A particle in a polyiamond of 41 triangles

·· ·· ·· ·· ·· ▲A ▼B ·· ·· ··
·· ·· ▲C ▼D ▲E ▼F ▲G ·· ▲H ··
▼I ▲J ▼K ▲L ▼M ▲N ▼O ▲P ▼Q ··
▲R ▼S ▲T ▼U ▲V ▼W ▲X ▼Y ▲Z ··
▼a ▲b ▼c ▲d ▼e ▲f ▼g ▲h ▼i ▲j
·· ▼k ·· ·· ·· ▼l ·· ▼m ▲n ▼o

These equilateral triangles of side 1 are joined along their common edges. Bound the lowest eigenvalue λ₁ of the continuum −∇² with hard walls. Then enclose the next levels.

Bounds are rounded outwards (lower ones down, upper ones up), and the tabulated levels μ are rounded down. Gaps and ratios come from the printed bounds.

The area is 41√3/4, so Faber–Krahn gives λ₁ ≥ 1.023. Along the three lattice directions, chord lengths ℓ are at most (6, 5, 5) in M; (6, 5, 4) in L and U; (5, 5, 4) in N, O, P, W, X, Y and g. Each chord costs at least π²/ℓ², |∇ψ|² is 2/3 of the three squared derivatives' sum, and no triangle, listed or not, has a smaller Σ1/ℓ² than the first, so λ₁ ≥ (2π²/3)(1/36 + 1/25 + 1/25) ≥ 0.7091.

Crouzeix–Raviart functions are linear on each triangle and match only at edge midpoints. Their lowest level μ obeys μu = 16u − 4s, where s sums u over the other edges of an edge's two triangles. By Collatz–Wielandt, the largest s/u for any positive u on the 50 inner edges bounds μ from below:

edge | u | s | s/u ≤
AB | 6 | 20 | 3.334
AF | 20 | 6 + 40 + 28 = 74 | 3.700
CD | 20 | 38 + 34 = 72 | 3.600
CK | 38 | 20 + 48 + 70 = 138 | 3.632
DE | 34 | 20 + 40 + 66 = 126 | 3.706
EF | 40 | 20 + 34 + 66 + 28 = 148 | 3.700
EM | 66 | 34 + 40 + 84 + 86 = 244 | 3.697
FG | 28 | 20 + 40 + 43 = 103 | 3.679
GO | 43 | 28 + 75 + 55 = 158 | 3.675
HQ | 9 | 32 | 3.556
IJ | 25 | 48 + 44 = 92 | 3.680
JK | 48 | 38 + 25 + 44 + 70 = 177 | 3.688
JS | 44 | 25 + 48 + 31 + 58 = 162 | 3.682
KL | 70 | 38 + 48 + 84 + 89 = 259 | 3.700
LM | 84 | 66 + 70 + 89 + 86 = 311 | 3.703
LU | 89 | 70 + 84 + 81 + 94 = 329 | 3.697
MN | 86 | 66 + 84 + 75 + 94 = 319 | 3.710
NO | 75 | 43 + 86 + 94 + 55 = 278 | 3.707
NW | 94 | 86 + 75 + 97 + 90 = 348 | 3.703
OP | 55 | 43 + 75 + 32 + 53 = 203 | 3.691
PQ | 32 | 9 + 55 + 53 = 117 | 3.657
PY | 53 | 55 + 32 + 69 + 40 = 196 | 3.699
RS | 31 | 44 + 13 + 58 = 115 | 3.710
Ra | 13 | 31 + 17 = 48 | 3.693
ST | 58 | 44 + 31 + 81 + 57 = 213 | 3.673
TU | 81 | 89 + 58 + 57 + 94 = 298 | 3.680
Tc | 57 | 58 + 81 + 34 + 38 = 211 | 3.702
UV | 94 | 89 + 81 + 97 + 81 = 348 | 3.703
VW | 97 | 94 + 94 + 81 + 90 = 359 | 3.702
Ve | 81 | 94 + 97 + 49 + 60 = 300 | 3.704
WX | 90 | 94 + 97 + 69 + 72 = 332 | 3.689
XY | 69 | 53 + 90 + 72 + 40 = 255 | 3.696
Xg | 72 | 90 + 69 + 58 + 50 = 267 | 3.709
YZ | 40 | 53 + 69 + 24 = 146 | 3.650
Zi | 24 | 40 + 31 + 17 = 88 | 3.667
ab | 17 | 13 + 34 + 14 = 61 | 3.589
bc | 34 | 57 + 17 + 14 + 38 = 126 | 3.706
bk | 14 | 17 + 34 = 51 | 3.643
cd | 38 | 57 + 34 + 49 = 140 | 3.685
de | 49 | 81 + 38 + 60 = 179 | 3.654
ef | 60 | 81 + 49 + 58 + 32 = 220 | 3.667
fg | 58 | 72 + 60 + 32 + 50 = 214 | 3.690
fl | 32 | 60 + 58 = 118 | 3.688
gh | 50 | 72 + 58 + 31 + 24 = 185 | 3.700
hi | 31 | 24 + 50 + 24 + 17 = 115 | 3.710
hm | 24 | 50 + 31 + 8 = 89 | 3.709
ij | 17 | 24 + 31 + 6 = 61 | 3.589
jo | 6 | 17 + 4 = 21 | 3.500
mn | 8 | 24 + 4 = 28 | 3.500
no | 4 | 6 + 8 = 14 | 3.500

So μ ≥ 16 − 4×115/31 = 36/31, from RS and hi. Liu's bound 1/λ₁ ≤ 1/μ + (0.1893h)² allows for what such functions miss on triangles of side h. With h = 1 it gives λ₁ ≥ 1.114. From above, take a continuous piecewise linear ψ with these values on the lattice with h = 1/2, where dots lie on the wall:

                         ·   ·   ·
                       ·   0   ·
             ·   ·   ·   2   ·       ·
           ·   5   7   7   5   ·   ·   ·
 ·   ·   ·   7  11  13  12   7   ·   1   ·
   ·   3   8  14  17  17  14   9   3   ·
     ·   8  14  18  20  19  14   8   ·
   ·   5  11  16  19  19  17  12   6   ·
 ·   3   7  11  14  15  15  12   8   4   ·
   ·   3   6   7   8   9   8   7   5   2   ·
     ·   2   ·   ·   ·   3   ·   3   2   1   ·
       ·   ·           ·   ·   ·   1   1   ·
         ·               ·       ·   ·   ·

With Σψ² = 6475 and Σψψ′ = 17679 over neighbouring pairs, λ₁ ≤ 32(19425 − 17679)/(19425 + 17679) ≤ 1.506. On finer meshes, the same two methods give:

h | edges | μ | lower | upper | gap/upper | time
1/2 | 223 | 1.338 | 1.322 | 1.495 | 12% | 10 ms
1/4 | 938 | 1.3799 | 1.375 | 1.436 | 4.2% | 20 ms
1/8 | 3844 | 1.3954 | 1.394 | 1.416 | 1.6% | 50 ms
1/16 | 15560 | 1.40128 | 1.4010 | 1.4091 | 0.57% | 0.9 s (also bounding λ₂ to λ₉)

The finest mesh also proves λ₂ ≥ ρ = 3. For a normalized trial state u of energy Λ < ρ and a field σ with div σ = −Λu, let η² = ∫|σ − ∇u|². Lehmann–Goerisch gives 1/λ₁ ≤ 1/Λ + ρη²/(Λ²(ρ − Λ)).

degree | triangles | η² | lower | upper Λ | gap/upper | time
2 | 164 | 0.015 | 1.388 | 1.416 | 2.0% | 10 ms
4 | 164 | 0.00334 | 1.4008 | 1.4071 | 0.45% | 20 ms
2 | 344, graded | 0.0021 | 1.4029 | 1.4069 | 0.28% | 20 ms
4 | 524, graded | 1.6×10⁻⁵ | 1.404970 | 1.405001 | 0.0022% | 60 ms

With λ₆ ≥ 6.78 and five trial states of degree 4, the matrix form of the same bound gives:

level | Liu, h = 1/16 | lower | upper | upper over λ₁'s
2 | 3.005 | 3.01513 | 3.01527 | 2.15
3 | 3.693 | 3.70422 | 3.70438 | 2.64
4 | 5.111 | 5.12199 | 5.12217 | 3.65
5 | 5.800 | 5.82146 | 5.82244 | 4.14